A random-field ferromagnet on the ruby lattice, repeating every 24 sites

The infinite ruby lattice has sites (−1,−1), (2,−1), (1,1), (3,1), (−1,2), (1,3), repeated with periods (5,0) and (0,5), with metric R² = x² + xy + y². Spins σ = ±1 have H = −Σ J σσ′ − Σ η σ, with bonds on the pairs at R² = 3 and those at 4. The couplings have periods (10,0) and (0,10). A cell's sites are a (−1,−1), b (2,−1), c (4,−1), d (7,−1), e (1,1), f (3,1), g (6,1), h (8,1), i (−1,2), j (4,2), k (1,3), l (6,3), m (−1,4), n (2,4), o (4,4), p (7,4), q (1,6), r (3,6), s (6,6), t (8,6), u (−1,7), v (4,7), w (1,8), x (6,8). Two letters name a bond, which may cross into the next cell. Unless listed, J = 1 and η = 0.

Sample 1: η = −1 on j, l; η = 1 on e; η = 2 on f, m, n, q, v; η = −3 on c, p; η = −4 on w; η = 4 on g, x.
Sample 2: η = −1 on i, j, t, w; η = 1 on e; η = −2 on a, d, m, u; η = 2 on l; η = −3 on f, g, v, x; η = 3 on k, n; η = −4 on b, c, s; η = 4 on h.
Sample 3: η = −1 on i, n, v; η = 1 on l, o; η = 2 on p; η = −3 on t; η = 3 on e, g; η = −4 on c, f, h; η = 4 on s.
Sample 4: η = −1 on o, u; η = 1 on b, d, h, k, n, x; η = −3 on i; η = 3 on a, p, q, v, w; η = −4 on e, g, l; η = 4 on c.

Bound each sample's ground-state energy per cell, E₀, over all configurations of the infinite lattice.

Per cell, E = −S + 2W, where S is the sum of the strengths |J| and |η|, and W is that sum over the broken (positive) terms. A path of bonds between opposite fields, written [a…b], must break a bond or an end's field. If such paths are weighted so that those through each term add to at most its strength, their total weight is at most W. Those tried here repeat no letter and have at most 6 terms.

Sample 1 has S = 79. Its shortest candidates have 3 terms ([cf], [cv], [cx], [fj], [gj], [gl], [jn], [mp], [qw]), and the best weights give W ≥ 7. Breaking cf, cv, cx, gl, mp, qw, j in every cell (a single letter is a field) would pay for these, but gives [cbe] no break. Allowing up to 4, 5 terms (28, 91 candidates) gives 11, 12.
The certificate puts weight 1 on [cf], [cx], [cv], [gj], [gl], [mp], [qw], [eip], [psx], [qrw], [vbw], [ghaw]. So E₀ ≥ −79 + 2·12 = −55.
Setting σ = +1 on the whole cell breaks c, j, l, p, w, so W = 12 and E₀ = −55. The shortest paths proved 58% of W.

Sample 2 has S = 97. Its shortest candidates have 3 terms ([ah], [be], [ef], [ei], [fk], [gh], [gl], [hi], [jn], [km]), and the best weights give W ≥ 8. Breaking ah, fk, gh, gl, hi, jn, km, e in every cell would pay for these, but gives [bek] no break. Allowing up to 4, 5 terms (49, 157 candidates) gives 12, 13.
The certificate puts weight 1 on [ah], [be], [fk], [gl], [gh], [hi], [km], [fjn], [fek], [jon], [nqu], [hlpm], [lorv]. So E₀ ≥ −97 + 2·13 = −71.
Setting σ = +1 only on k, n breaks ek, fk, jn, km, no, nq, e, h, l, so W = 13 and E₀ = −71. The shortest paths proved 62% of W.

Sample 3 has S = 80. Its shortest candidates have 3 terms ([ef], [ei], [gh], [hl], [ip], [no], [st], [sv]), and the best weights give W ≥ 7. Breaking ef, gh, hl, no, st, sv, i in every cell would pay for these, but gives [cxs] no break. Allowing up to 4, 5 terms (36, 96 candidates) gives 13, 14.
The certificate puts weight 1 on [ef], [gh], [ip], [st], [cbe], [cvs], [eih], [fjg], [hlp], [lon], [orv], [sxt], [gdah], [spmt]. So E₀ ≥ −80 + 2·14 = −52.
Setting σ = +1 only on p, s breaks ip, lp, mp, st, sv, sx, e, g, l, o, so W = 14 and E₀ = −52. The shortest paths proved 50% of W. A ground state can break terms with spare strength only at zero density, and here these are au, aw, bv, bw, cf, cx, du, dx, ek, fk, gl, im, jn, jo, km, kn, nq, qr, qu, qw, rw, tu, c, f.

Sample 4 has S = 90. Its shortest candidates have 3 terms ([au], [be], [dg], [du], [ek], [gh], [hi], [hl], [ip], [lp], [no], [qu]), and the best weights give W ≥ 8. Breaking be, dg, ek, ip, lp, no, h, u in every cell would pay for these, but gives [ahi] no break. Allowing up to 4, 5 terms (51, 153 candidates) gives 12, 13.
The certificate puts weight 1 on [be], [dg], [ek], [hl], [ip], [lp], [no], [qu], [ahg], [cfe], [imp], [gjnq], [lorq]. So E₀ ≥ −90 + 2·13 = −64.
Setting σ = −1 only on e, g, h, i, l breaks ah, be, dg, ef, ek, gj, im, ip, lo, lp, h, o, u, so W = 13 and E₀ = −64. The shortest paths proved 62% of W.

All this took 0.2 s, with the cell's paths already listed.